The quadrupole moment Θ_xx of ScF₂ from energy bounds alone

ScF₂ lies in the yz plane, with z pointing from Sc along the bisector of its two equal bonds. It has Sc–F = 1.81 Å and ∠FScF = 118°. Ĥ is the Coulomb Hamiltonian of 17 electrons (22 more are frozen) in 11 orbitals: 7a₁² 4b₂² 8a₁² 5b₂² 1a₂² 9a₁² 3b₁² 6b₂² 10a₁¹ of Hartree–Fock (ROHF) in def2-TZVP, and the lowest 2 of the 5 virtual combinations closest to the MINAO space. Its rounded integrals define a finite-basis problem, not the continuum one. Energies are in mEh, with totals counted from E(ROHF) = −958.881 Eh. The spin-averaged Fock levels are 7a₁ −1500 (82% on F), 4b₂ −1471 (77% on F), 8a₁ −644 (92% on F), 5b₂ −633 (91% on F), 1a₂ −617, 9a₁ −617, 3b₁ −611 (97% on F), 6b₂ −603 (99% on F), 10a₁ −112 (98% on Sc), 4b₁ 112 (98% on Sc) and 11a₁ 118 (97% on Sc). Percentages are uncertified weights of orbitals on sets of like atoms and, below, of vectors in excitations i → a of the ROHF determinant (only the largest are listed).

ψ is the lowest of 1391 ²A₁ states (in C₂v), and A is the quadrupole moment Θ_xx, ½Σq(3x² − r²) over all charges q, about the centre of nuclear charge (in ea₀²). Operators are projected on these states. Enclose ⟨A⟩ in ψ from the concavity of the lowest energy of Ĥ + λA, using a sharp floor under the second level and these trial states, found anew at each λ in fixed orbitals: Ritz vectors in the Hartree–Fock determinant's Krylov spaces. Bounds are rounded outwards. Widths are taken from the printed bounds; other table entries, intermediate steps and diagnostics use unrounded values.

As exceptions, the worked example's bounds on ⟨A⟩, its δ, each λ* and ratios quoted in the text come from the printed numbers. The Ritz bound U is rounded up, and Temple's L down.

Shell by shell, ROHF gives −65.409 (nuclei and frozen electrons) + 2×4.137 (7a₁) + 2×3.936 (4b₂) + 2×4.946 (8a₁) + 2×4.946 (5b₂) + 2×3.712 (1a₂) + 2×4.909 (9a₁) + 2×3.734 (3b₁) + 2×5.004 (6b₂) + 0.738 (10a₁) ≈ 5.98. A's spectrum lies between A₋ = −24.5 and A₊ = 10.3. With ψ as a trial state, the lowest ²A₁ level of Ĥ + λ(A − 6) obeys E₀(λ) ≤ E₀(0) + λ(⟨A⟩ − 6). So ⟨A⟩ is enclosed by a Ritz bound U ≥ E₀(0) and Temple's L = E − σ²/(β − E) ≤ E₀(±λ), where E and σ are a trial state's mean energy and spread. β is the second level (at λ = 0, 99.7% 10a₁ → 11a₁) rounded down, and is proved by an untimed Cholesky factorization after lifting the lowest state. λ is in mEh per ea₀².

Krylov 4 (4 functions) has U = −0.884. At λ = 1, L = −0.9632 − 8.7468²/(62 + 0.9632) ≈ −2.179, so ⟨A⟩ ≥ 6 + (−2.179 + 0.884)/1 ≈ 4.7. At λ = −1, L = −0.8731 − 6.4375²/(64 + 0.8731) ≈ −1.512, so ⟨A⟩ ≤ 6 + (−0.884 + 1.512)/1 ≈ 6.7.
λ | E | σ | β | L | ⟨A⟩
−5 | −2.116 | 49.5 | 69 | −36.594 | ≤ 13.2
−2 | −0.937 | 12.8 | 65 | −3.423 | ≤ 7.3
−1 | −0.873 | 6.44 | 64 | −1.512 | ≤ 6.7
−0.5 | −0.871 | 5.13 | 63 | −1.283 | ≤ 6.8
−0.2 | −0.877 | 4.98 | 63 | −1.266 | ≤ 8.0
0 | −0.885 | 5.14 | 63 | −1.299 | –
0.2 | −0.895 | 5.51 | 63 | −1.370 | ≥ 3.5
0.5 | −0.915 | 6.41 | 63 | −1.558 | ≥ 4.6
1 | −0.963 | 8.75 | 62 | −2.179 | ≥ 4.7
2 | −1.136 | 15.9 | 62 | −5.117 | ≥ 3.8
5 | −2.681 | 44.8 | 64 | −32.759 | ≥ −0.4

Summed over excited states, the uncertified curvature −E₀″(0) is χ = 2×3.19²/64 (99.7% 10a₁ → 11a₁) + … ≈ 0.326. If the uncertainty δ = U − L(0) = 0.415 and χ stayed constant, ±λ would give a width of 2δ/λ + χλ, which is least, 1.0, at λ* = √(0.830/0.326) ≈ 1.6. At the two best λ, though, E − L is 1.2 and 0.64. Of the actual 2.0, rounding aside, about 81% comes from the errors of L, 17% from curvature and the rest from the error of U. Upper bounds E cannot replace L: doing so at λ = ±0.2 would claim [5.951, 5.963], and miss the true 5.938.

For each trial space, trying round λ in a range set by λ*, the excitation gap and A's spread, and with the width in units of 0.0411, the distance from ROHF's 5.9786 to the uncertified true 5.9375:
trial | dimension | ms each | δ | λ* | best λ tried | lower | upper | width
ROHF | 1 | <0.1 | 26 | 13 | ±20 | 2.3 | 9.1 | 170
Krylov 2 | 2 | 3 | 3.6 | 4.7 | ±5 | 3.6 | 7.7 | 100
Krylov 4 | 4 | 6 | 0.41 | 1.6 | ±1 | 4.7 | 6.7 | 49
Krylov 6 | 6 | 9 | 0.085 | 0.72 | ±0.5 | 5.56 | 6.26 | 17
Krylov 8 | 8 | 13 | 0.0098 | 0.25 | ±0.2 | 5.81 | 6.04 | 5.6
Krylov 12 | 12 | 19 | 0.00085 | 0.072 | ±0.05 | 5.865 | 5.956 | 2.2
Krylov 16 | 16 | 24 | 0.00090 | 0.074 | 0.1, −0.05 | 5.882 | 5.948 | 1.6

From Krylov 4 to Krylov 16, δ shrinks 460-fold and the width 30-fold. The ROHF value, 5.9786, is first excluded by Krylov 12, and Krylov 16 proves that correlation in this space lowers ⟨A⟩ by 0.030 to 0.097 ea₀². ⟨A⟩ is positive, as ROHF is the first to prove.

Varying ∠FScF, with new orbitals but λ kept near its best value above, Krylov 16 gives:
∠FScF | ROHF value | β − U | δ | λ | lower | upper
118° | 5.979 | 64 | 0.00090 | 0.1, −0.05 | 5.882 | 5.948
140° | 6.371 | 39 | 5.5×10⁻⁵ | 0.2, −0.05 | 6.25 | 6.43
160° | 6.364 | 25 | 1.2×10⁻⁶ | ±0.2 | 6.19 | 6.52